Ground-state bootstrap of a double well coupled to three harmonic modes

On the whole of ℝ⁴, with ħ = 1, H = ½(p_x² + p_y² + p_z² + p_w²) + V and
  V = (x² − 1)² + 3y² + 2x²y² + (z − x²/4)² + 0.25w² + 0.5x²w².
Bound the ground energy E₀ on both sides.

Bounds, including derived ones, are rounded outwards (lower ones down, upper ones up). Widths, growth factors and percentages come from the printed numbers, and keep two significant digits.

Expanded, V = 1.0625x⁴ + 2x²y² + 0.5x²w² − 0.5x²z − 2x² + 3y² + z² + 0.25w² + 1. The ground state is invariant under w → −w, y → −y and x → −x. The partial derivatives of V are
  V_x = 4.25x³ + 4xy² + xw² − xz − 4x
  V_y = 4x²y + 6y
  V_z = −0.5x² + 2z
  V_w = x²w + 0.5w
Stationarity, ⟨[H, O]⟩ = 0, gives
  O = xp_x: ⟨p_x²⟩ = 4.25⟨x⁴⟩ + 4⟨x²y²⟩ + ⟨x²w²⟩ − ⟨x²z⟩ − 4⟨x²⟩
  O = yp_y: ⟨p_y²⟩ = 4⟨x²y²⟩ + 6⟨y²⟩
  O = zp_z: ⟨p_z²⟩ = −0.5⟨x²z⟩ + 2⟨z²⟩
  O = wp_w: ⟨p_w²⟩ = ⟨x²w²⟩ + 0.5⟨w²⟩
  O = p_z: −0.5⟨x²⟩ + 2⟨z⟩ = 0
So E₀ = ⟨ε⟩, with ε = 3.1875x⁴ + 6x²y² + 1.5x²w² − 1.25x²z − 4x² + 6y² + 2z² + 0.5w² + 1.

Every state has ⟨O†O⟩ ≥ 0, and the ground state also has ⟨O†[H, O]⟩ ≥ 0, as O cannot lower its energy. For O = ∂_x + W, with a polynomial W, these are ⟨P⟩ ≥ 0 and ⟨N⟩ ≥ 0, where
  P = xV_x + W² − W_x, N = ½V_xx − 2WV_x + 0.5|∇W|², and likewise in the other variables.

From below:
  O = ∂_x + 0.5x: P₁ = 4.25x⁴ + 4x²y² + x²w² − x²z − 3.75x² − 0.5
  O = ∂_y + 2.4y: P₂ = 4x²y² + 11.76y² − 2.4
  O = ∂_z + 1.4z − 0.4x²: P₃ = 0.16x⁴ − 1.62x²z + 3.96z² − 1.4
  O = ∂_w + 0.7w: P₄ = x²w² + 0.99w² − 0.7
  ε − 0.5P₁ − 0.5P₂ − 0.5P₃ − 0.5P₄ = 0.9825x⁴ + 2x²y² + 0.5x²w² + 0.06x²z − 2.125x² + 0.12y² + 0.02z² + 0.005w² + 3.5
This equals 2.26 + 0.12y² + 2x²y² + 0.005w² + 0.5x²w² + vᵀGv, where the positive pivots of G's Gaussian elimination show that it is a sum of squares:
  v = (z, x², 1), G = [0.02, 0.03, 0; 0.03, 0.9825, −1.0625; 0, −1.0625, 1.24], pivots ≈ 0.020, 0.94, 0.036
Hence E₀ ≥ 2.26.

From above:
  O = ∂_x + 3.9x: N₅ = −33.15x⁴ − 31.2x²y² − 7.8x²w² + 7.8x²z + 37.575x² + 2y² + 0.5w² − 0.5z + 5.605
  O = ∂_y + 3.4y: N₆ = −27.2x²y² + 2x² − 40.8y² + 8.78
  O = ∂_z + 1.4z: N₇ = 1.4x²z − 5.6z² + 1.98
  O = ∂_w + 1.4w: N₈ = −2.8x²w² + 0.5x² − 1.4w² + 1.23
  −ε − 0.0985N₅ − 0.152N₆ − 0.359N₇ − 0.394N₈ − 0.014V_z = 0.077775x⁴ + 1.2076x²y² + 0.3715x²w² − 0.0209x²z − 0.1951375x² + 0.0046y² + 0.0104z² + 0.00235w² + 0.02125z − 4.0820925
This equals −4.23 + 0.0046y² + 1.2076x²y² + 0.00235w² + 0.3715x²w² + vᵀGv:
  v = (z, x², 1), G = [0.0104, −0.01045, 0.010625; −0.01045, 0.077775, −0.09756875; 0.010625, −0.09756875, 0.1479075], pivots ≈ 0.010, 0.067, 0.025
Hence E₀ ≤ 4.23.

Give weight 1 to x, y and w and weight 2 to z and each momentum. Both conditions, for all O up to a total weight, and stationarity, for products of two such O, form a semidefinite program in the moments. Its least and greatest ⟨H⟩ bound E₀, and its duals are checked exactly. The width between the bounds is relative to the zero-point energy, E₀ − min V ≈ 3.49.

constraints | free moments | lower | upper | width | seconds
⟨V⟩ with position moments only | 14 | 0 | none | — | 0.1
weight 2, without ⟨O†[H, O]⟩ ≥ 0 | 13 | 2.40 | none | — | 0.2
weight 2 (15 operators) | 13 | 2.40 | 4.20 | 0.52 | 0.3
weight 3 (40 operators) | 41 | 3.476 | 3.67 | 0.056 | 0.5
weight 4 (100 operators) | 96 | 3.492024 | 3.49256 | 1.5×10⁻⁴ | 3
weight 5 (216 operators) | 229 | 3.49206142 | 3.49206230 | 2.5×10⁻⁷ | 58

Trial states give E₀ ≤ 3.511 (Hartree product) and E₀ ≤ 3.4920711 (15 oscillator states a variable). The bootstrap's upper bound passes the first at weight 4.

With constraints left out at weight 4, each bound's distance from the opposite end of the best interval, [3.49206142, 3.49206230], grows by the factor in brackets:

restriction | lower | upper
momenta appear in no product | 3.467 (×650) | 3.89 (×800)
no product of two momenta | 3.4907 (×36) | 3.4988 (×14)
⟨O†O⟩ only without momenta | 3.36 (×3400) | 3.542 (×100)
⟨O†O⟩ only to weight 3 | 3.4899 (×56) | 3.514 (×44)
no O of weight 4 acts on x | 3.479 (×340) | 3.65 (×320)

The same constraints bound other means. The further columns are uncertified.

mean of | certified at weight 4 | a loose optimum at weight 2, without ⟨O†[H, O]⟩ ≥ 0 | Hartree product state
z | [0.11044, 0.11054] | 0.26 | 0.11
x² | [0.44178, 0.44216] | 1.056 | 0.43
y² | [0.18175, 0.18178] | 0.20 | 0.18
z² | [0.36932, 0.36935] | 0.42 | 0.37
w² | [0.53109, 0.53132] | 0.71 | 0.52
x²y² | [0.07330, 0.07337] | 0 within 10⁻⁴ | 0.078
z²w² | [0.19508, 0.19517] | not fixed | 0.19
y²w² | [0.09744, 0.09755] | not fixed | 0.093
x⁴ | [0.46997, 0.47049] | 1.115 | 0.45

The loose optimum has ⟨x⁴⟩/⟨x²⟩² = 1.00, as if |x| took a single value, while the true ratio is in [2.403, 2.411]. O = w − 0.01zw − 0.05x²w + 0.01w³ has zero mean, ⟨O[H, O]⟩ ≤ 0.4946 and ⟨O²⟩ ≥ 0.5266, so E₁ − E₀ ≤ 0.940 (diagonalization gives 0.938). A Gaussian with variances 0.37, 0.18, 0.35 and 0.54, centred at (0, 0, 0.09, 0), gives E₀ ≤ 3.5669, above the best upper bound by 2.1% of the zero-point energy.